Bosons with three-body repulsion on the rock-salt lattice at filling 2

Each site of the infinite rock-salt lattice (simple cubic, with A and B sites alternating) holds any number of bosons, n = b†b. An A site (1/2 of all) has 6 neighbours, and a B site has 6 neighbours.
H = −Σ_⟨ij⟩ K_ij + Σ u_i, with K_ij = b_i†b_j + h.c. and u = −6n(n − 1) + 20n(n − 1)(n − 2), to which B sites add 40n.
Bound e, the lowest energy per site at mean density ⟨n⟩ = 2.

Bounds and percentage ranges are rounded outwards (lower ends down, upper ends up). Gaps and other percentages come from the printed numbers.

Anderson's bound writes H as a sum of overlapping cluster Hamiltonians h, each at least its lowest level. A chemical potential handles the density: replacing u by v = u − 33n shifts e by −66. Each h conserves N = Σ n, so small N can be diagonalized (levels at or near the minimum are rounded down, to certified floors). For the tail of large N, h is bounded by a sum of one-site floors, since ±K_ij ≤ n_i + n_j.
A bond, from A to B, has h = −K₁₂ + (1/6)v₁ + (1/6)v₂. On |0, 4⟩, |1, 3⟩, |2, 2⟩, |3, 1⟩, |4, 0⟩ it is [218/3, −2, 0, 0, 0; −2, 12, −√6, 0, 0; 0, −√6, −38/3, −√6, 0; 0, 0, −√6, −4/3, −2; 0, 0, 0, −2, 46]. For N = 0…4 the lowest levels are 0, −5.647, −13.229, −12.669, −13.4032. For whole n the floor is (10/3)n³ − 11n² + (7/6)n ≥ 10n − 35.5 on A and (10/3)n³ − 11n² + (47/6)n ≥ 10n − 65/3 on B, so h ≥ 10N − 343/6, which is at least −7.1667 from N = 5 on. So e ≥ 66 + 3 × (−13.4032) ≥ 25.790.

For the star of bonds around an A site, let h be 0.81u − 44.8n at the centre, plus the mean of 0.21u − 7.8n − 3.06K over its 6 neighbours. For N = 0…18 the lowest levels are 0, −44.835, −99.377, −99.475, −99.749, −99.91, −100.14, −100.319, −100.516, −100.68, −100.837, −100.962, −101.065, −101.124, −101.1362, −98.237, −95.117, −91.792, −88.268. For whole n the floor is 16.2n³ − 53.46n² − 10.6n ≥ 4n − 113.44 on the centre and 0.7n³ − 2.31n² + 1.2n ≥ 4n − 10.29 on each of 6 tips, so h ≥ 4N − 175.18, which is at least −99.18 from N = 19 on.
For the star of bonds around a B site, let h be 0.79u − 52.4n at the centre, plus the mean of 0.19u − 15.4n − 2.94K over its 6 neighbours. For N = 0…17 the lowest levels are 0, −20.879, −51.184, −53.928, −56.831, −59.632, −62.495, −65.313, −68.146, −70.95, −73.746, −76.515, −79.262, −81.97, −84.6338, −84.61, −84.404, −84.028, and none is below −83.487 from there to N = 21. For whole n the floor is 15.8n³ − 52.14n² + 12.6n ≥ 6n − 68.96 on the centre and (19/30)n³ − 2.09n² − 1.6n ≥ 6n − 24.51 on each of 6 tips, so h ≥ 6N − 216.02, which is at least −84.02 from N = 22 on.
The stars add up to H with u replaced by u − 60.2n, so e ≥ 120.4 + 1/2 × (−101.1362) + 1/2 × (−84.6338) ≥ 27.515.

Trial states bound e from above. The best Gutzwiller product of one-site states that was found has n = 2. On-site energy 28 and hopping 0 give e ≤ 28.000. Products of clusters of 2 sites, holding 1/6 of the bonds, give 27.936. Those of 4 sites, holding 1/3 of the bonds, give 27.871. A pair gas starts from n = 2 everywhere, with energy 28. Exciting a bond to the normalized first-order correction to its two sites costs Δ = 81.94, with matrix element τ = 3.248. Let ψ be the square root of a distribution that excites disjoint bonds with weight y² each, y = 0.039. As ψ ≥ 0 and no off-diagonal element of H is positive, other hops can be dropped, and a bond that is excited with probability w adds at most w(Δ − 2τ/y). The monomer–dimer recursion gives w ≥ 0.001496. With 3 bonds per site that adds at most −0.379, so e ≤ 27.621.

In the table, a cluster's bonds first have equal weights within a class, each with its share of its ends. Then each u, n and bond gets its own weight. The chemical potential is optimized for every entry. Sectors up to the listed N are certified one by one, on symmetric states, which hold the lowest level by Perron–Frobenius. Gaps from the reweighted bounds to 27.621 are relative to T = 0.748, the size of the retained hopping energy in the pair gas.
clusters | sites | N ≤ | states in the largest sector | e ≥ (equal) | e ≥ (reweighted) | gap | seconds
bonds | 2 | 24 | 25 | 25.790 | 25.790 | 245% | 0.08
4-rings | 4 | 12 | 140 | 26.818 | 26.818 | 107% | 0.1
two 4-rings on one bond | 6, 6 | 17 | 13332 | 27.012 | 27.160 | 62% | 27
stars | 7, 7 | 24 | 3221 | 27.307 | 27.515 | 14% | 11

Once averaged over the lattice's symmetries, a state has the same ⟨n⟩, ⟨u⟩ and ⟨K⟩ throughout each class, and reweighting exploits that. The optimum of the equally weighted stars has these uncertified averages:
part | averages | its best share of the class's u or K
α: 1 A site of degree 6 | ⟨n⟩ = 2.02, ⟨u⟩ = −9.60 | 0.81
β: 6 B sites of degree 1 | ⟨n⟩ = 2.00, ⟨u⟩ = 68.11 | 0.21
6 bonds α–β | ⟨K⟩ = 0.49 | 0.51
γ: 1 B site of degree 6 | ⟨n⟩ = 1.98, ⟨u⟩ = 68.03 | 0.79
δ: 6 A sites of degree 1 | ⟨n⟩ = 2.00, ⟨u⟩ = −11.52 | 0.19
6 bonds γ–δ | ⟨K⟩ = 0.48 | 0.49
After reweighting, ⟨u⟩ = −10.92 on A sites, ⟨u⟩ = 68.16 on B sites and ⟨K⟩ = 0.37 on bonds. Leaving the weights of n, of u or of the bonds unoptimized gives 27.416, 27.403 or 27.515. With all weights free, also making equivalent sites agree on every P(n) up to n = 5 adds nothing visible. Thus 27.515 ≤ e ≤ 27.621, and the Gutzwiller bound is too high by 50% to 65% of T.

With the hopping scaled by s, using reweighted 4-rings:
s | e ≥ | Gutzwiller e ≤ | its largest |⟨b⟩|
1/4 | 27.927 | 28.000 | 0
1/2 | 27.708 | 28.000 | 0
3/4 | 27.340 | 28.000 | 0
5/4 | 26.139 | 28.000 | 0
3/2 | 25.299 | 28.000 | 0
2 | 23.141 | 27.271 | 0.72
As e is concave in s, the true hopping energy at s = 1 is at least (23.141 − 27.621)/1 = −4.48 and at most (27.621 − 27.927)/0.75 = −0.408.